Two-sided bounds on the π ionization energies of pentalene

Pentalene, C₈H₆, has the SMILES C1=CC2=CC=CC2=C1, whose order numbers its heavy atoms. It is held planar, with these (y, z) in Å and their images under (y, z) → (−y, −z): C1 (−0.07, 2.17), C2 (−1.18, 1.40), C3 (−0.73, 0), C4 (−1.14, −1.30). Hydrogens lie on the outer bisectors, with C–H = 1.09 Å. Ĥ is the Coulomb Hamiltonian of 8 π electrons (46 more are frozen) in 8 orbitals: π₁² π₂² π₃² π₄² of Hartree–Fock (RHF) in cc-pVDZ, and the 4 virtual π combinations closest to the STO-3G space. Its rounded integrals define a finite-basis problem, not the continuum one. Energies are in eV, with totals counted from E(RHF) = −306.369 Eh. The Fock levels are π₁ −14.31 (21% each on C3 and C7), π₂ −11.19 (25% each on C1 and C5), π₃ −8.93 (24% each on C4 and C8), π₄ −7.43 (19% each on C1 and C5), π₅ 2.88 (21% each on C4 and C8), π₆ 8.56 (25% each on C1 and C5), π₇ 10.99 and π₈ 11.40 (32% each on C3 and C7). Percentages are uncertified weights of orbitals on atoms and, below, of vectors in excitations i → a of the RHF determinant (only the largest are listed).

ψ is the lowest of 900 ¹Ag states (in C₂h). Bound the vertical ionization energies I₁ ≤ I₂ ≤ …, counted within each symmetry, to ²Au and ²Bg states of C₈H₆⁺ in the same orbitals, with trial spaces of up to n + 1 holes and n particles (1h, 2h1p, …) and sharp floors under higher levels. Bounds are rounded outwards. Widths are taken from the printed bounds; other table entries, intermediate steps and diagnostics use unrounded values.

As exceptions, the intervals for I + ε and comparisons between bounds come from the printed numbers. In the tables, the Ritz value θ₁ is an upper bound, and so is rounded up.

A converged Temple bound fixes ψ's energy at −2.8372. Counted from there, Ritz values θ_j are upper bounds on I_j. Let W be the Gram matrix of their residuals, with W₁₁ = σ₁². Let β_m be level m + 1, rounded down after an untimed diagonalization and proved by a Cholesky factorization, so that I_(m+1) ≥ β_m. If θ_m < β_m, the eigenvalues of the m×m matrix θ_j δ_jk − W_jk/√((β_m − θ_j)(β_m − θ_k)) are lower bounds on I₁ to I_m (Lehmann; Temple for m = 1).

²Au has 1176 states, beginning with 86% π₄ hole, 75% π₄² → π₅, 53% π₁ hole and 59% π₃² → π₅, and β₁ = 10.70, β₂ = 13.03 and β₃ = 13.57. The bare π₄ hole has θ = 7.429 + 2.837, and 17% of its variance is from 2h1p terms; its largest part is 5.8% π₃² π₄ → π₅². At 4h3p, θ₁ = 7.846, θ₂ = 10.775, W₁₁ = 3.329, W₂₂ = 2.572 and |W₁₂| = 0.4539. Temple gives I₁ ≥ 7.846 − 3.329/(10.70 − 7.846) ≈ 6.67. For m = 2 the diagonal is 7.846 − 3.329/5.184 = 7.20 and 10.775 − 2.572/2.255 = 9.63, and the coupling 0.4539/√(5.184×2.255) = 0.133, so I₁ ≥ 7.19 and I₂ ≥ 9.64.
space | size | ms | θ₁ | σ₁ | I₁ ≥ (m = 1) | I₁ ≥ (m = 2) | I₁ ≥ (m = 3) | I₂ without β₁ | I₃ without β₂
1h | 2 | 2 | 10.27 | 6.99 | −103 | – | – | ≤ 17.16 | –
2h1p | 34 | 3 | 9.60 | 6.12 | −24.34 | −63.69 | – | [−1.29, 12.57] | ≤ 14.96
3h2p | 206 | 5 | 7.95 | 2.53 | 5.62 | −1.57 | – | [6.72, 11.52] | ≤ 13.59
4h3p | 588 | 24 | 7.85 | 1.82 | 6.67 | 7.19 | 4.71 | [9.64, 10.78] | [9.87, 13.14]
5h4p | 970 | 90 | 7.767 | 0.421 | 7.706 | 7.732 | 7.736 | [10.50, 10.72] | [11.85, 13.05]
6h5p | 1142 | 140 | 7.7646 | 0.234 | 7.7459 | 7.7541 | 7.7551 | [10.7025, 10.7079] | [12.90, 13.04]
At 6h5p, m = 3 is 2.0 times as tight as Temple. At 3h2p, m = 2 is 4.1 times looser than Temple.

²Bg has 1176 states, beginning with 84% π₃ hole, 74% π₂ hole, 70% π₃ π₄ → π₅ and 46% π₂ π₄ → π₅, and β₁ = 10.90, β₂ = 12.08 and β₃ = 13.35. The bare π₃ hole has θ = 8.928 + 2.837, and 18% of its variance is from 2h1p terms; its largest part is 8.9% π₂ π₃ π₄ → π₅ π₆. At 3h2p, Temple gives I₁ ≥ 9.340 − 2.694²/(10.90 − 9.340) ≈ 4.68.
space | size | ms | θ₁ | σ₁ | I₁ ≥ (m = 1) | I₁ ≥ (m = 2) | I₁ ≥ (m = 3) | I₂ without β₁
1h | 2 | 2 | 11.77 | 7.14 | – | – | – | ≤ 14.03
2h1p | 34 | 3 | 11.02 | 6.20 | – | – | – | ≤ 12.77
3h2p | 206 | 5 | 9.35 | 2.69 | 4.68 | 1.30 | −37.01 | [7.13, 11.21]
4h3p | 588 | 24 | 9.23 | 1.94 | 6.97 | 7.70 | 8.08 | [9.21, 11.00]
5h4p | 970 | 110 | 9.133 | 0.495 | 8.993 | 9.048 | 9.073 | [10.79, 10.92]
6h5p | 1142 | 170 | 9.130 | 0.268 | 9.088 | 9.104 | 9.111 | [10.884, 10.911]
At 5h4p, m = 3 is 2.3 times as tight as Temple. At 3h2p, m = 3 is 9.9 times looser than Temple.

The best bounds, including those from β, compare with Koopmans' theorem (ε is the Fock level, as rounded) as follows, for the distinct tabulated levels enclosed to within 2 eV:
state | largest part | I | width/I | Koopmans' −ε | I + ε
1 ²Au | 86% π₄ hole | [7.7551, 7.7646] | 0.12% | 7.43 | [0.3251, 0.3346]
1 ²Bg | 84% π₃ hole | [9.111, 9.130] | 0.21% | 8.93 | [0.181, 0.200]
2 ²Au | 75% π₄² → π₅ | [10.7025, 10.7079] | 0.050% | – | –
2 ²Bg | 74% π₂ hole | [10.90, 10.911] | 0.10% | 11.19 | [−0.290, −0.279]
3 ²Au | 53% π₁ hole | [13.03, 13.04] | 0.077% | 14.31 | [−1.28, −1.27]